Quantum Max Cut on a triangle-free graph with 14 vertices and 18 edges

On 14 qubits, hᵢⱼ = (1 − SWAPᵢⱼ)/2 projects on a singlet. Bound the top eigenvalue λ of Σ hᵢⱼ over the 18 edges 1–2, 1–5, 2–3, 3–4, 3–7, 3–13, 4–5, 5–6, 6–7, 6–10, 8–9, 8–12, 9–10, 10–11, 10–14, 11–12, 12–13, 13–14.

Bounds are rounded outwards (lower ones down, upper ones up). Percentages come from the printed bounds, and the share of λ that the matching achieves is rounded down.

Any state's score bounds λ from below. A maximum cut, {1,3,4,6,9,11,12,14} | {2,5,7,8,10,13}, misses 3–4, 11–12, and scores 16/2 as a product state. Singlets on the matching 1–2, 3–13, 4–5, 6–7, 8–9, 10–14, 11–12 leave 1/4 on the other edges, and score 7 + 11/4 = 9.75.

From above, a star of d edges has Σh ≤ (d+1)/2, so the positive parts of 2⟨h⟩ − 1 form a fractional matching. Its dual, yᵢ + yⱼ ≥ 1 with y = 1/2 on every vertex, gives λ ≤ (18 + 7)/2 = 12.5.

Squares of Hermitian operators are nonnegative, and expand by h² = h and {hᵢⱼ, hᵢₖ} = (hᵢⱼ + hᵢₖ − hⱼₖ)/2. Images are under (1 8)(2 9)(3 10)(4 11)(5 12)(6 13)(7 14).
  (4 − 3h₁,₂ − 2h₁,₅)² = 16 − 12h₁,₂ − 9h₁,₅ − 3h₂,₅, weight 8, 2 images
  (4 − 3h₁,₂ − 2h₂,₃)² = 16 − 12h₁,₂ − 9h₂,₃ − 3h₁,₃, weight 10, 2 images
  (6 − 2(h₂,₃ + h₃,₁₃) − 3(h₃,₄ + h₃,₇))² = 36 − 12(h₂,₃ + h₃,₁₃) − 16.5(h₃,₄ + h₃,₇) − 3(h₂,₄ + h₂,₇ + h₄,₁₃ + h₇,₁₃) − 2h₂,₁₃ − 4.5h₄,₇, weight 12, 2 images
  (3 − 2(h₃,₄ + h₄,₅))² = 9 − 6(h₃,₄ + h₄,₅) − 2h₃,₅, weight 6, 2 images
  (6 − 3h₁,₅ − 4h₄,₅ − 2h₅,₆)² = 36 − 18h₁,₅ − 22h₄,₅ − 13h₅,₆ − 6h₁,₄ − 3h₁,₆ − 4h₄,₆, weight 9, 2 images
  (4 − 2h₃,₇ − 3h₆,₇)² = 16 − 9h₃,₇ − 12h₆,₇ − 3h₃,₆, weight 4, 2 images
  (9 − 3h₃,₁₃ − 4h₁₂,₁₃ − 6h₁₃,₁₄)² = 81 − 30h₃,₁₃ − 38h₁₂,₁₃ − 51h₁₃,₁₄ − 6h₃,₁₂ − 9h₃,₁₄ − 12h₁₂,₁₄, weight 3, 2 images
The weighted sum is ≥ 0, with constant 2×8×16 + 2×10×16 + 2×12×36 + 2×6×9 + 2×9×36 + 2×4×16 + 2×3×81 = 2810. Dropping non-edges, each coefficient of −h should reach 234:
  1–2, 8–9: 8×12 + 10×12 = 216, short by 18 each
  1–5, 8–12: 8×9 + 9×18 = 234
  2–3, 9–10: 10×9 + 12×12 = 234
  3–4, 10–11: 12×16.5 + 6×6 = 234
  3–7, 10–14: 12×16.5 + 4×9 = 234
  3–13, 6–10: 12×12 + 3×30 = 234
  4–5, 11–12: 6×6 + 9×22 = 234
  5–6, 12–13: 9×13 + 3×38 = 231, short by 3 each
  6–7, 13–14: 4×12 + 3×51 = 201, short by 33 each
Since h ≤ 1, λ ≤ (2810 + 108)/234 < 12.4701.

Diagonalization certifies 10.8812 ≤ λ ≤ 10.8813. Measured from the lower end, the stars are 15% off and these squares 15%. At level k of a hierarchy, a semidefinite program finds the best sum of squares of degree-k polynomials in Paulis or swaps:
  Pauli level 1 (49 moments): λ ≤ 15.9853, 47% off
  swap level 1 (1582 moments, 1 s): λ ≤ 11.3064, 3.9% off
  Pauli level 2 (1582 moments, 3 s): λ ≤ 11.0684, 1.7% off

Uncertified ⟨h⟩ at swap level 1 (in brackets, the top eigenstate), for one edge of each symmetry class: 0.82 (0.89) on 1–2, 0.56 (0.44) on 1–5, 0.54 (0.48) on 2–3, 0.49 (0.26) on 3–4, 0.64 (0.67) on 3–7, 0.60 (0.67) on 3–13, 0.74 (0.92) on 4–5, 0.55 (0.42) on 5–6, 0.72 (0.70) on 6–7. The relaxation puts 7.575 on the 21 pairs within {1…7}, where a total spin ≥ 1/2 allows (7 − 1)(7 + 3)/8 = 7.5. That constraint with its symmetry images gives 11.2909, closing 4% of the gap. Summed before rounding, the relaxation puts 3.141 on 1–2, 1–5, 2–3, 3–4, 4–5, whose top eigenvalue is ≈ 3.118. That constraint with its symmetry images gives 11.3034, closing 1% of the gap.

By the printed squares alone, the matching achieves 9.75/12.4701 ≥ 78.1% of λ.